Which orbitals need the T2′ condition: LiS at 2.50 Å (doublet), in cc-pVDZ

LiS, with its nuclei 2.50 Å apart along z. We keep 7 electrons in 26 localized ROHF/cc-pVDZ orbitals of the doublet, and freeze 12 core electrons. Filled in Hartree–Fock: 1 = σ(Li–S), 2 = sp(S), 3 = px(S). Half filled: 4 = py(S). Empty: 5 = sp(Li), 6 = py(Li), 7 = px(Li), 8 = σ*(Li–S). Outer (empty, and beyond the valence shells): 9–17 = s, px, py, pz, dxy, dyz, dz², dxz, dx²−y² on Li; 18–26 = s, px, py, pz, dxy, dyz, dz², dxz, dx²−y² on S.

H is the Hamiltonian in these orbitals, defined by its integrals rounded to doubles, and E₀ is its lowest doublet energy, in this finite basis and not the continuum. Energies are in millihartree, measured from the Hartree–Fock energy, rounded to −404.98839 hartree. Hartree–Fock means the solution that our iterations reach, which need not be the lowest. Bounds are proved, rounding errors included, and other numbers are only computed. The bounds are rounded outwards, and the windows between them come from the printed numbers, as do percentages. A solve can stop short of its optimum, usually by under 0.1 millihartree, so two solves of the same program can differ slightly.

A lower bound L comes from a semidefinite program that writes H − L as a sum of squares, plus terms that vanish at this electron number and spin. The P, Q and G conditions supply the squares O†O in which O is a sum of terms a_p a_q (P), of terms a†_p a†_q (Q), or of terms a†_p a_q and a constant (G). The T2′ condition supplies (C + u)†(C + u) + (C + v)(C + v)†, whose three-body parts cancel. Here C is a sum of cubic terms a†_p a_q a_r, and u and v are sums of single annihilators. We take the state with S_z = S, and use the terms of T2′ that change S_z by ½. The dual program minimizes the energy over one- and two-electron density matrices that give the vanishing terms a zero mean and no allowed square a negative one. No real state need have these relaxed density matrices. A square's mean is a quadratic form in its coefficients, so each condition says that this form's matrix has no negative eigenvalue. To write it, we normal-order the terms with respect to Hartree–Fock, and count distinct products of spin-orbital operators as orthonormal.

An upper bound comes from a trial state, for which we try two or more choices of orbitals and starting point, suggested by a rough solve with T2′, and keep the most promising. Apart from the bound, we compute the state's second-order perturbation correction, from a random sample of its terms if there are too many to sum.

A selected-CI trial state of about 400,000 determinants in natural orbitals gives E₀ ≤ −136.3, and second-order perturbation theory would lower its energy by less than 0.01. P, Q and G give E₀ ≥ −178.8, so the window between the bounds is 42.5 wide.

The whole T2′ matrix has rows for 26³ = 17576 index triples pqr. It gives E₀ ≥ −138.4, a window of 2.1. To see which orbitals it needs, we now allow only the triples with all three indices in a set A, and let u and v range over all orbitals. Each round tries adding each group of orbitals to A, and also loosening the rule so that a triple needs one index fewer in A, and keeps the change that gains most per new triple. We stop once we have 94% of the whole matrix's gain or 70% of its triples, or when only one group is left. A group's change in occupation is the sum of |occupation − Hartree–Fock occupation| over its orbitals.
group | orbitals | change in occupation in the trial state | in the relaxed density matrices of P, Q and G
σ(Li–S) | 1, 8 | 0.067 | 0.099
sp(S) | 2 | 0.047 | 0.070
px(S) | 3 | 0.053 | 0.538
py(S) | 4 | 0.008 | 0.458
sp(Li) | 5 | 0.004 | 0.008
py(Li) | 6 | 0.004 | 0.017
px(Li) | 7 | 0.014 | 0.013
outer(Li) | 9–17 | 0.015 | 0.020
outer(S) | 18–26 | 0.097 | 0.133

Before trying a change, we find the lowest and the fifth-lowest eigenvalue of the enlarged T2′ matrix at the present relaxed density matrices, in thousandths. A negative eigenvalue is a violation, and any above −0.05 is shown as 0.

We start with σ(Li–S) and outer(S), where the trial state changes the occupations most. That allows 11³ = 1331 triples and gives E₀ ≥ −178.7, a window of 42.4.

Round 1, with A = {1, 8, 18–26}.
change | new triples | lowest eigenvalue | fifth
sp(S) | 397 | −10.4 | −4.2
px(S) | 397 | −6.7 | −2.3
py(S) | 397 | −6.9 | −2.4
sp(Li) | 397 | −0.3 | −0.1
py(Li) | 397 | −0.5 | −0.1
px(Li) | 397 | −0.4 | −0.1
outer(Li) | 6669 | −1.1 | −0.6
looser rule | 5445 | −15.4 | −6.9
Gains (here and below, from the unrounded bounds), largest first: looser rule 13.1, sp(S) 2.8, py(S) 1.6, px(S) 1.5, outer(Li) 0.28, py(Li) 0.04, px(Li) 0.03, sp(Li) 0.02.
We add sp(S), which allows 12³ = 1728 triples and gives E₀ ≥ −175.9, a window of 39.6.

Round 2, with A = {1, 2, 8, 18–26}.
change | new triples | lowest eigenvalue | fifth
px(S) | 469 | −8.7 | −4.6
py(S) | 469 | −9.0 | −4.9
sp(Li) | 469 | −0.5 | −0.3
py(Li) | 469 | −1.2 | −0.4
px(Li) | 469 | −1.1 | −0.4
outer(Li) | 7533 | −2.1 | −0.9
looser rule | 6048 | −14.6 | −11.1
Gains, largest first: looser rule 21.5, py(S) 5.2, px(S) 4.7, outer(Li) 1.3, py(Li) 0.47, px(Li) 0.39, sp(Li) 0.15.
We add py(S), which allows 13³ = 2197 triples and gives E₀ ≥ −170.7, a window of 34.4.

Round 3, with A = {1, 2, 4, 8, 18–26}.
change | new triples | lowest eigenvalue | fifth
px(S) | 547 | −15.6 | −7.4
sp(Li) | 547 | −0.8 | −0.4
py(Li) | 547 | −2.1 | −1.3
px(Li) | 547 | −1.9 | −0.8
outer(Li) | 8451 | −2.8 | −1.8
looser rule | 6591 | −15.8 | −9.6
Gains, largest first: looser rule 23.9, px(S) 14.6, outer(Li) 3.2, py(Li) 1.4, px(Li) 1.1, sp(Li) 0.46.
We add px(S), which allows 14³ = 2744 triples and gives E₀ ≥ −156.1, a window of 19.8.

Round 4, with A = {1–4, 8, 18–26}.
change | new triples | lowest eigenvalue | fifth
sp(Li) | 631 | −0.9 | −0.4
py(Li) | 631 | −2.4 | −1.1
px(Li) | 631 | −3.1 | −1.3
outer(Li) | 9423 | −4.6 | −2.3
looser rule | 7056 | −11.7 | −5.9
Gains, largest first: looser rule 17.1, outer(Li) 7.2, px(Li) 3.6, py(Li) 2.6, sp(Li) 0.91.
We add px(Li), which allows 15³ = 3375 triples and gives E₀ ≥ −152.6, a window of 16.3.

Round 5, with A = {1–4, 7, 8, 18–26}.
change | new triples | lowest eigenvalue | fifth
sp(Li) | 721 | −0.9 | −0.4
py(Li) | 721 | −2.6 | −1.1
outer(Li) | 10449 | −5.0 | −2.6
looser rule | 7425 | −8.7 | −4.8
Gains, largest first: looser rule 13.8, outer(Li) 8.4, py(Li) 2.9, sp(Li) 0.92.
We add py(Li), which allows 16³ = 4096 triples and gives E₀ ≥ −149.7, a window of 13.4.

Round 6, with A = {1–4, 6–8, 18–26}.
change | new triples | lowest eigenvalue | fifth
sp(Li) | 817 | −0.8 | −0.5
outer(Li) | 11529 | −5.4 | −3.4
looser rule | 7680 | −6.1 | −3.9
Gains, largest first: looser rule 11.1, outer(Li) 9.5, sp(Li) 1.0.
We loosen the rule to at least two indices in A, which allows 16³ + 3·16²·10 = 11776 triples and gives E₀ ≥ −138.6, a window of 2.3.

So 67% of the triples gain 40.2 of the possible 40.4, or 100%.